31 particles with the Yukawa repulsion exp(−5r)/r in a periodic 3D cell

31 identical classical particles lie in a periodic cell of volume 31, which is a 2 : 2 : 1 box. They and their images interact by v(r) = exp(−5r)/r. Enclose e₀, the least value of the energy per particle e.

Bounds are rounded outwards (lower ones down, upper ones up). Gaps come from the printed bounds.

The edges are 3.958, 3.958, 1.979, and the wave exp(2πik·x) with indices (n₁ n₂ n₃) has k² = q/15.665, where q = n₁² + n₂² + 4n₃². Take Ewald's split v = s + w with s = ∫ exp(−τr²) exp(−6.25/τ) dτ/√(πτ) over τ > π, and let a hat denote the Fourier transform. Then e = b + ½ Σ s(r) + ½ Σ m ŵ(k). The first sum is over a particle's partners and images, averaged over particles, and the second over k ≠ 0, with m = |Σ exp(2πik·x)|²/961. The constant is b = [ŵ(0) − w(0)]/2 = 0.012788. Both sums are nonnegative, so e₀ ≥ 0.01278.

A Bravais lattice fits if its reciprocal basis has integer indices with determinant ±31. The best found are:
basis | q | first three r (partners) | ½ Σ s | ½ Σ m ŵ | e, at most
(1 0 2) (4 −1 0) (0 4 1) | 17, 17, 20 | 1.055 (2), 1.061 (2), 1.093 (2) | 0.00564 | 0.00284 | 0.02127
(4 −1 0) (2 3 −1) (1 −1 −2) | 17, 17, 18 | 1.023 (2), 1.037 (2), 1.07 (2) | 0.006165 | 0.002976 | 0.02193
(1 0 2) (2 −3 −1) (3 2 −1) | 17, 17, 17 | 1.015 (2), 1.037 (2), 1.055 (2) | 0.00640 | 0.00306 | 0.02225
(3 1 1) (3 −2 −1) (1 2 −2) | 14, 17, 21 | 0.966 (2), 1.078 (2), 1.106 (2) | 0.00696 | 0.00335 | 0.02310
The best of 304 numerical descents is lower by 0.00016. A particle's nearest partners average 1.42 at 1.02–1.05, 9.74 at 1.06–1.21, 0.13 at 1.23, 0.13 at 1.25, 0.52 at 1.27–1.28 and 0.13 at 1.32, and its verified energy gives e₀ ≤ 0.02111.

Following Delsarte and Yudin, move a function g(x) = Σ g_k cos(2πk·x)/31 from the first sum to the second. Both stay nonnegative if g lies below s summed over images and g_k ≥ −ŵ(k), and the bound rises by [g₀ − g(0)]/2. Linear programs find g, and Taylor bounds on boxes prove the inequality. Gaps are relative to the 0.00832 between b and the upper bound. Unused waves have g_k = 0, so their ½ Σ m ŵ is dropped, which is listed for the best trial on the same scale. The relaxed (dual) optimum can give an unused wave an impossible m ≤ −0.002, and the first with k² < 5.5 is named.
q up to | waves | lower bound | gap | dropped | violated | seconds
5 | 30 | 0.01376 | 88% | 33% | m(1 1 1) = −0.37 | 0.3
10 | 78 | 0.01641 | 56% | 33% | m(2 2 1) = −0.39 | 0.4
18 | 168 | 0.01750 | 43% | 14% | m(3 0 2) = −0.064 | 0.8
38 | 494 | 0.02028 | 10% | under 0.1% | m(2 0 3) = −0.013 | 1.4
57 | 942 | 0.02042 | 8.3% | under 0.1% | m(7 3 1) = −0.0034 | 3.8
76 | 1392 | 0.02043 | 8.2% | under 0.1% | m(3 2 4) = −0.042 | 4.7
So 0.02043 ≤ e₀ ≤ 0.02111.

Some waves of the best certificate, with m averaged over those related by symmetry (uncertified; 0 means zero within the solvers' tolerance):
indices | number | q | k | ŵ | ŵ + g_k | m, relaxed | m, trial
(1 0 0) | 4 | 1 | 0.253 | 0.0511 | 0.0695 | 0 | 2×10⁻⁵
(1 1 0) | 4 | 2 | 0.357 | 0.0383 | 0.0526 | 0 | 0.0002
(0 0 1) | 2 | 4 | 0.505 | 0.0220 | 0.0295 | 0 | 1×10⁻¹⁰
(2 2 1) | 8 | 12 | 0.875 | 0.00280 | 0.00194 | 0 | 0.00084
(3 0 1) | 8 | 13 | 0.911 | 0.00219 | 0.00116 | 0 | 0.0002
(3 2 0) | 8 | 13 | 0.911 | 0.00219 | 0.00128 | 0 | 4×10⁻⁵
(3 1 1) | 16 | 14 | 0.945 | 0.00172 | 0.00069 | 0 | 0.0016
(0 0 2) | 2 | 16 | 1.011 | 0.00106 | 0 | 0.33 | 0.10
(4 0 0) | 4 | 16 | 1.011 | 0.00106 | 0.00012 | 0 | 2×10⁻⁶
(1 0 2) | 8 | 17 | 1.042 | 0.000838 | 1.6×10⁻⁵ | 0 | 0.046
(3 2 1) | 16 | 17 | 1.042 | 0.000838 | 0 | 0.029 | 0.053
(4 1 0) | 8 | 17 | 1.042 | 0.000838 | 0 | 0.0052 | 2×10⁻⁵
(1 1 2) | 8 | 18 | 1.072 | 0.000661 | 4.3×10⁻⁵ | 0 | 0.11
(3 3 0) | 4 | 18 | 1.072 | 0.000661 | 0 | 0.15 | 0.50
(2 0 2) | 8 | 20 | 1.130 | 0.000413 | 0 | 0.033 | 0.00043
(4 0 1) | 8 | 20 | 1.130 | 0.000413 | 0 | 0.14 | 0.0052
(4 2 0) | 8 | 20 | 1.130 | 0.000413 | 0 | 0.16 | 0.00047
(2 1 2) | 16 | 21 | 1.158 | 0.000327 | 0 | 0.13 | 0.067
(4 1 1) | 16 | 21 | 1.158 | 0.000327 | 0 | 0.25 | 0.29
(3 3 1) | 8 | 22 | 1.185 | 0.000259 | 0 | 0.20 | 0.044
(5 0 1) | 8 | 29 | 1.361 | 5.22×10⁻⁵ | 0.00012 | 0 | 0.10
Over all waves, and from unrounded values, the trial's ½ Σ (ŵ + g_k) m is 32% of the gap, with 7% from (5 0 1), and its pairs' s − g is the rest.

The infinite fcc crystal has e = 0.02063. That lies within the enclosure, so no frustration is proved.